A renormalized lower bound for a spin-½ chain with XXZ, ZXX, X and Z terms

Each site n ∈ ℤ has a spin ½, with Pauli matrices Xₙ, Yₙ, Zₙ, and

H = Σₙ [XₙXₙ₊₁Zₙ₊₂ + ZₙXₙ₊₁Xₙ₊₂ − 0.5 Xₙ + 0.25 Zₙ].

Bound the ground-state energy per site, e, by consistent marginals that a matrix-product tensor compresses.

Bounds are rounded outwards (lower ones down, upper ones up). Gaps come from the printed numbers.

Take the matrix-product state with A(↑) = [[8, −5], [5, 6]] and A(↓) = [[15, 3], [−3, 3]]. On the entries 11, 12, 22 of a symmetric M, its transfer map M → ΣAMAᵀ is [[289, 10, 34], [−5, 59, −21], [34, 42, 45]], with leading eigenvalue 293.14. Contracting with the left and right fixed points [[0.884, 0.029], [0.029, 0.116]] and [[0.884, −0.029], [−0.029, 0.116]] (shown rounded) gives ⟨XₙXₙ₊₁Zₙ₊₂⟩ = −0.4444, ⟨ZₙXₙ₊₁Xₙ₊₂⟩ = −0.4444, ⟨Xₙ⟩ = 0.8040 and ⟨Zₙ⟩ = −0.4897, so e ≤ −1.4132. Bond dimension χ = 48 gives e ≤ −1.46583. The best product state found has −1.32308, which puts the correlation energy at about 0.14275. Gaps to −1.46583, in brackets below, are fractions of that.

Minimizing the energy over density matrices of a window whose left and right marginals agree gives e ≥ −2.084 on 3 sites (433%), −1.649 on 4 (128%), −1.493 on 5 (19%), −1.480 on 6 (9.9%) and −1.480 on 7 (9.9%), the last in 2 s.

Beyond six sites, keep only ω = (1⊗W⊗1)ρ(1⊗W⊗1)ᵀ, of side 4χ², where W sends the inner spins to the product of their matrices: ↑↑ → [[39, −70], [70, 11]], ↑↓ → [[135, 9], [57, 33]], ↓↑ → [[135, −57], [−9, 33]], ↓↓ → [[216, 54], [−54, 0]], and so on. If R and L multiply in one more spin's matrix on the right and on the left, the next length's ω′ ⪰ 0 has tr_right ω′ = (1⊗R)ω(1⊗R)ᵀ and tr_left ω′ = (L⊗1)ω(L⊗1)ᵀ. The true state meets all these conditions whatever the tensor, so each entry below is a lower bound on e. A column ends when it stalls, closes the gap or grows costly.

sites | side of ρ | the tensor above | a χ = 3 tensor with energy −1.4640 | a χ = 4 tensor with energy −1.4647
8 | 256 | −1.477 (7.8%), 0.2 s | −1.46941 (2.5%), 0.5 s | −1.4694 (2.5%), 3 s
12 | 4096 | −1.4754 (6.7%), 0.3 s | −1.46680 (0.68%), 1 s | −1.46645 (0.43%), 9 s
16 | 65536 | −1.4754 (6.7%), 0.3 s | −1.46667 (0.59%), 2 s | −1.46630 (0.33%), 18 s
24 | 2²⁴ | not run | −1.46666 (0.58%), 3 s | −1.46629 (0.32%), 36 s

Compression leaves a gap of 0.00046 at best in this table, 31 times smaller than the 0.01417 of seven full sites. A random χ = 2 tensor gives −1.479 (9.2%) on 12 sites. Altogether −1.46629 ≤ e ≤ −1.46583. The lower bound comes from the table's entry for 24 sites and χ = 4, and the upper from the state with χ = 48, by separate certificates that are not printed.

uncertified mean | optimum on 24 sites, χ = 4 | a trial state of large χ
XₙXₙ₊₁Zₙ₊₂ | −0.4807 | −0.4799
ZₙXₙ₊₁Xₙ₊₂ | −0.4807 | −0.4799
Xₙ | 0.7687 | 0.7701
Zₙ | −0.4824 | −0.4837